The first gap of a non-separable three-dimensional optical lattice, without searching the zone

An atom in the infinite continuum has H = −(∂x² + 1.5∂y² + ∂z²) + V, of period 2π in each coordinate, with

V = −C₁ − 1.5 C₂ − 1.5 C₃ − 1.5 C₄ + 1.5 C₅ − 1.5 C₆ + 2 C₇
C₁ = cos x
C₂ = cos y
C₃ = cos z
C₄ = cos x cos y
C₅ = cos y cos z
C₆ = cos x cos 2y
C₇ = cos y cos 2z

All quantities are dimensionless, and Eₙ(k) is the nth Bloch level. Bound Δ = min E₂(k) − max E₁(k).

Bounds are rounded outwards (lower ones down, upper ones up). Percentages and bounds on Δ come from the printed numbers.

First compare with separable potentials. For factors in [−1, 1], a product falls short of 1 by at most the sum of their shortfalls, and is at most the mean of their squares. Both bounds are exact at the origin:

−1 + cos x + cos y ≤ C₄ ≤ 1/2 + (1/4) cos 2x + (1/4) cos 2y
−1 + cos y + cos z ≤ C₅ ≤ 1/2 + (1/4) cos 2y + (1/4) cos 2z
−1 + cos x + cos 2y ≤ C₆ ≤ 1/2 + (1/4) cos 2x + (1/4) cos 4y
−1 + cos y + cos 2z ≤ C₇ ≤ 1/2 + (1/4) cos 2y + (1/4) cos 4z
V ≥ V₋ = −5 − cos x − 0.75 cos 2x + 2 cos y − 0.375 cos 2y − 0.375 cos 4y + 2 cos 2z
V ≤ V₊ = 4.75 − 4 cos x − 3 cos y − 0.625 cos 2y − 1.5 cos z + 0.375 cos 2z + 0.5 cos 4z

Their bands are sums of one-dimensional bands, whose edges are periodic or antiperiodic levels. Leaving out the constants:

axis | V₋: band 1 starts above | V₋: band 2 starts above | V₊: band 1 ends below
x | −0.583 | 0.707 | −2.651
y | −1.001 | 1.060 | −1.824
z | −0.456 | −0.308 | −0.621

So E₁ ≤ 4.75 − 2.651 − 1.824 − 0.621 = −0.346 and, exciting along z, E₂ ≥ −5 − 0.583 − 1.001 − 0.308 = −6.892. These bounds overlap, so they don't decide whether there is a gap.

Next put walls at x, y, z = ±π. Every Bloch state is allowed by free (Neumann) walls, and every state within hard (Dirichlet) walls obeys any Bloch condition. So at all k, E₂ is at least the second free level N₂, and E₁ at most the first hard level D₁. The box's states separate by parity. Term by term V ≥ −(1×1 + 1.5×1 + 1.5×1 + 1.5×1 + 1.5×1 + 1.5×1 + 2×1) = −10.5, and subdividing the cell proves V ≥ v = −7.51.

The factor cosⁿ(x/2) vanishes on the walls, and has ⟨−∂x²⟩ = n²/(8n − 4) and ⟨cos hx⟩ = n!²/[(n − h)!(n + h)!]. The product with n = 4, 4 and 1 has kinetic energy 4/7 + 6/7 + 1/4, and ⟨C₁⟩ = 4/5, ⟨C₂⟩ = 4/5, ⟨C₃⟩ = 1/2, ⟨C₄⟩ = 16/25, ⟨C₅⟩ = 2/5, ⟨C₆⟩ = 8/25 and ⟨C₇⟩ = 0. So D₁ ≤ −1.911.

N₂ is the least of the second all-even free level and the other parities' lowest ones.

In large bases of sines and cosines, Ritz's method and a Schur complement, with V ≥ −7.51 on the omitted functions, give:

walls | first function | its energy | lowest level | second level
free | 1 | 0 | [−2.439, −2.438] | [−0.758, −0.757]
free | sin(z/2) | 1 | [−2.19002, −2.19001] | –
free | sin(y/2) | 1.125 | [−0.716, −0.715] | –
free | sin(x/2) | 0.75 | [−0.662, −0.661] | –
free | sin(y/2) sin(z/2) | 2.5 | [1.267, 1.268] | –
free | sin(x/2) sin(z/2) | 1.75 | [−0.158, −0.157] | –
free | sin(x/2) sin(y/2) | 1.5 | [−0.297, −0.296] | –
free | sin(x/2) sin(y/2) sin(z/2) | 2.875 | [1.891, 1.892] | –
hard | cos(x/2) cos(y/2) cos(z/2) | −1.125 | [−2.29695, −2.29694] | –

So N₂ ≥ −2.19002, from the sin(z/2) level, D₁ ≤ −2.29694, and Δ ≥ 0.10692. Conversely, E₂ ≤ −2.19001 at k = (0, 0, 1/2) and E₁ ≥ −2.29695 at (1/2, 1/2, 1/2), so Δ ≤ 0.10694. Reflected in the walls, a box's states are Bloch states, and here the walls lose nothing within the precision. Smaller bases, with at least one function for each level, fall short of that upper bound on Δ as follows.

kinetic energy up to | free functions | N₂ ≥ | D₁ ≤ | Δ ≥ | relative shortfall | time
1 | 10 | −6.50 | −1.12 | −5.38 | 5131% | 85 ms
2.5 | 28 | −5.72 | −1.12 | −4.60 | 4401% | 0.3 s
5 | 65 | −3.39 | −1.80 | −1.59 | 1587% | 92 ms
10 | 158 | −2.28 | −2.22 | −0.06 | 156% | 0.1 s
20 | 400 | −2.1915 | −2.2908 | 0.0993 | 7.1% | 0.2 s
40 | 1050 | −2.19003 | −2.29693 | 0.10690 | 0.037% | 0.7 s

Moving one pair of walls to 0 and 2π gives N₂ ≥ −2.435 and D₁ ≤ −0.355 for x; N₂ ≥ −2.425 and D₁ ≤ −0.575 for y; N₂ ≥ −2.318 and D₁ ≤ −2.185 for z. Each of these fails to separate the bands.